Certified correlations of a spin-(½, ½, 1) Heisenberg strip with three sites, one triangle and one square per cell

Each cell n ∈ ℤ has spins aₙ, bₙ and cₙ of lengths ½, ½ and 1 (ħ = 1), and

H = Σₙ [aₙ·bₙ + bₙ·aₙ₊₁ + aₙ·cₙ + cₙ·aₙ₊₁ + bₙ·bₙ₊₁].

Bound the mean of O = aₙ·cₙ, averaged over n, in every ground state, and then other correlations.

Bounds, including those on probabilities, are rounded outwards (lower ones down, upper ones up). Widths and probabilities come from the printed bounds.

The spectrum of O runs from −1 to 0.5. A matrix-product state of bond dimension χ = 48 has energy at most U = −1.971 per cell. A ground state of H is a trial state for H + tΣₙO, so if that operator's energy is at least L(t), then t⟨O⟩ ≥ L(t) − U.

For t = 2, that operator is the sum of the translates of

K = 0.9 a₂·b₂ + 0.1 a₃·b₃ + 0.8 b₁·a₂ + 0.2 b₂·a₃ + 3 a₂·c₂ + c₁·a₂ + 0.6 b₁·b₂ + 0.4 b₂·b₃.

The lowest sectors of K begin at −3.805 for total spin ½, −3.860 for 3/2 and −3.851 for 5/2. So ⟨O⟩ ≥ (−3.860 + 1.971)/2 ≥ −0.945.

For t = −0.5, take

K = 0.8 a₂·b₂ + 0.2 a₃·b₃ + 0.7 b₁·a₂ + 0.3 b₂·a₃ + 0.5 a₂·c₂ + 0.9 c₁·a₂ + 0.1 c₂·a₃ + 0.6 b₁·b₂ + 0.4 b₂·b₃.

The lowest sectors of K begin at −1.690 for total spin ½, −1.7683 for 3/2 and −1.629 for 5/2. So ⟨O⟩ ≤ (−1.769 + 1.971)/(−0.5) ≤ −0.404.

Averaged over translations, any state's density matrix on the consecutive sites c₁, a₂, b₂, c₂, a₃, b₃, c₃, a₄, b₄ (written c₁…b₄) has equal marginals on its first and last six spins. Minimizing the energy over all such matrices, at round values of t picked with hindsight from the optimization below, gives:

t | L(t) | ⟨O⟩
−1 | −1.568 | ≤ −0.403
−0.5 | −1.725 | ≤ −0.492
−0.2 | −1.8946 | ≤ −0.382
0.5 | −2.424 | ≥ −0.906
1 | −2.859 | ≥ −0.888
2 | −3.787 | ≥ −0.908

With t optimized for each side, and shown rounded, the interval closes as follows. Each row rests on separate certificates, which are not printed. Widths are fractions of the operator's spectral range.

best cluster tried of each length, by L(0) | L(0) | best t (lower, upper) | ⟨O⟩ | width | time
b₁…c₂ | −2.25001 | 12.3, −0.9247 | −0.998 to −0.223 | 52% | 0.07 s
a₁…c₂ | −2.25001 | 7.5, −0.9245 | −0.994 to −0.223 | 51% | 0.1 s
b₁…b₃ | −2.088 | 1.64, −0.665 | −0.936 to −0.434 | 33% | 0.1 s
b₁…c₃ | −2.060 | 1.2, −0.5819 | −0.903 to −0.462 | 29% | 0.2 s
c₁…b₄ | −2.032 | 0.90, −0.48 | −0.888 to −0.493 | 26% | 0.7 s

Without any U, c₁…b₄ allows −1 to 0.5; with U = −1.37499 (χ = 1), −1 to 0.183; with U = −1.796 (χ = 2), −0.982 to −0.235; with U = −1.943 (χ = 4), −0.914 to −0.440; with U = −1.964 (χ = 8), −0.895 to −0.479.

The same method bounds other means. The last two columns, from the density matrix that gives L(0) and from the trial state, are uncertified.

operator | spectral range | proved on c₁…b₄ | width | at L(0) | trial state
aₙ·bₙ | 1 | −0.202 to 0.038 | 24% | −0.074 | −0.083
aₙ·cₙ | 1.5 | −0.888 to −0.493 | 26% | −0.720 | −0.709
bₙ·bₙ₊₁ | 1 | −0.500 to −0.263 | 24% | −0.448 | −0.387
bₙ·cₙ | 1.5 | −0.075 to 0.315 | 26% | 0.134 | 0.137
cₙ·bₙ₊₁ | 1.5 | −0.132 to 0.285 | 28% | 0.098 | 0.086
aₙ·aₙ₊₁ | 1 | 0.108 to 0.245 | 14% | 0.195 | 0.181
cₙ·cₙ₊₁ | 3 | 0.608 to 0.992 | 13% | 0.892 | 0.857
aₙ·bₙ₊₁ | 1 | −0.147 to 0.083 | 23% | −0.025 | −0.015
cₙ·aₙ₊₂ | 1.5 | −0.587 to −0.046 | 36% | −0.363 | −0.313

These averages over n have consequences. The spins aₙ and cₙ add up to ½ with mean probability 66.2 to 92.6%. The spins bₙ and bₙ₊₁ are entangled for at least some n, as −0.263 < −0.25, the limit for separable states, and form a singlet with mean probability 51.3 to 75.0%. The signs of ⟨aₙ·bₙ⟩, ⟨bₙ·cₙ⟩, ⟨cₙ·bₙ₊₁⟩ and ⟨aₙ·bₙ₊₁⟩ stay open.